Counting the levels of a donor with a Gaussian central cell

In the continuum in three dimensions, H = −½∇² + V(r) in atomic units, with V(r) = −1/r − 0.5e^(−4r²). For E = −0.01, −0.02 and −0.04, limit the number N(ℓ) of levels below E with angular momentum ℓ, and the total Σ(2ℓ + 1)N(ℓ).

Limits and their constants are rounded outwards to the digits shown (lower ones down, upper ones up), before being turned into whole counts; bounds on q may have an extra margin. The tables' limits and the percentages come from the printed numbers.

In t = ln r, N(ℓ) counts the levels of −d²/dt² − q below −λ², where λ = ℓ + ½ and q = r²(E − V)/0.5. At E = −0.01, q = 2r − 0.02r² + r²e^(−4r²), which peaks at r ≈ 50 and vanishes at 100. As q ≤ 50.01 ≤ 7.5², only ℓ ≤ 6 can count (Hardy). Each nodal interval needs its own share of ∫q₊^p dt, where q₊ = max(q, 0) (Bargmann for p = 1, otherwise Glaser–Martin–Grosse–Thirring):
∫q₊ dt ≈ 100.125, times 1/2, gives N ≤ 50.07/λ
∫q₊² dt ≈ 3333.6, times 3/16, gives N ≤ 625.1/λ³
∫q₊⁴ dt ≈ 5714300, times 945/8192, gives N ≤ 659200/λ⁷
∫√q₊ dt ≈ 22.290, times 2/π, gives N ≤ 14.20, as V is monotonic (Calogero–Cohn)
Solvable wells in t, with y ∝ r^b, give both limits. Morse's c + A(2y − y²) has ⌈(√A − √(λ² − c))/|b| − ½⌉ levels. A negative count means none. Interval arithmetic proves:
(a) Aimed at ℓ = 0, y = r/50 allows q ≥ 50(2y − y²), so N ≥ ⌈6.571 − λ⌉.
(b) Aimed at ℓ = 0, y = r/50 allows q ≤ 0.1 + 50(2y − y²), so N ≤ ⌈6.572 − √(λ² − 0.1)⌉.
The table has the three integral limits that depend on λ, which are to be rounded down, and the lettered ones, which are to be rounded up. Then come the range that all the limits prove, Calogero and Cohn's included, and the true N from a validated node count.
ℓ | p=1 | p=2 | p=4 | (a) | (b) | proved | N
0 | 100.2 | 5010 | 84400000 | 6.07 | 6.19 | 7 | 7
1 | 33.4 | 186 | 38600 | 5.07 | 5.11 | 6 | 6
2 | 20.1 | 40.1 | 1090 | 4.07 | 4.10 | 5 | 5
3 | 14.4 | 14.6 | 103 | 3.07 | 3.09 | 4 | 4
4 | 11.2 | 6.86 | 17.7 | 2.07 | 2.09 | 3 | 3
5 | 9.11 | 3.76 | 4.33 | 1.07 | 1.09 | 2 | 2
6 | 7.71 | 2.28 | 1.35 | 0.07 | 0.08 | 1 | 1
The total is exactly 7 + 18 + 25 + 28 + 27 + 22 + 13 = 140. For ℓ ≤ 6, Bargmann alone allows 686, and all the integrals 324. Numerically, as λ rises from ½, N drops at λ ≈ 0.60, 1.57, 2.57, 3.57, 4.57, 5.57 and 6.57. These have Σλ ≈ 25.02 and Σλ³ ≈ 618.4, which are 50% and 99% of their Lieb–Thirring limits, 50.07 and 625.1.

At E = −0.02, q = 2r − 0.04r² + r²e^(−4r²), which peaks at r ≈ 25 and vanishes at 50.0. As q ≤ 25.01 ≤ 5.5², only ℓ ≤ 4 can count. The integrals are about 50.125, 833.56, 357140 and 15.783, so N ≤ 25.07/λ, 156.3/λ³, 41200/λ⁷ and 10.05.
(a) Aimed at ℓ = 0, y = r/25 allows q ≥ 25(2y − y²), so N ≥ ⌈4.500 − λ⌉.
(b) Aimed at ℓ = 0, y = r/25 allows q ≤ 0.1 + 25(2y − y²), so N ≤ ⌈4.500 − √(λ² − 0.1)⌉.
ℓ | p=1 | p=2 | p=4 | (a) | (b) | proved | N
0 | 50.2 | 1260 | 5280000 | 4.00 | 4.12 | 4–5 | 5
1 | 16.8 | 46.4 | 2420 | 3.00 | 3.04 | 3–4 | 4
2 | 10.1 | 10.1 | 67.6 | 2.00 | 2.03 | 2–3 | 3
3 | 7.17 | 3.65 | 6.41 | 1.00 | 1.02 | 1–2 | 2
4 | 5.58 | 1.72 | 1.11 | 0.00 | 0.02 | 0–1 | 1
The total, 55, is bracketed by 4 + 9 + 10 + 7 = 30 and 5 + 12 + 15 + 14 + 9 = 55.

At E = −0.04, q = 2r − 0.08r² + r²e^(−4r²), which peaks at r ≈ 12 and vanishes at 25.0. As q ≤ 12.51 ≤ 4.5², only ℓ ≤ 3 can count. The integrals are about 25.125, 208.56, 22322 and 11.183, so N ≤ 12.57/λ, 39.11/λ³, 2575/λ⁷ and 7.12.
(a) Aimed at ℓ = 0, y = r/12 allows q ≥ 12(2y − y²), so N ≥ ⌈2.964 − λ⌉.
(b) Aimed at ℓ = 0, y = r/14 allows q ≤ 0.09 + 14(2y − y²), so N ≤ ⌈3.242 − √(λ² − 0.09)⌉.
ℓ | p=1 | p=2 | p=4 | (a) | (b) | proved | N
0 | 25.2 | 313 | 330000 | 2.46 | 2.85 | 3 | 3
1 | 8.38 | 11.6 | 151 | 1.46 | 1.78 | 2 | 2
2 | 5.03 | 2.51 | 4.22 | 0.46 | 0.77 | 1 | 1
3 | 3.60 | 0.92 | 0.41 | −0.54 | −0.24 | 0 | 0
The total is exactly 3 + 6 + 5 = 14.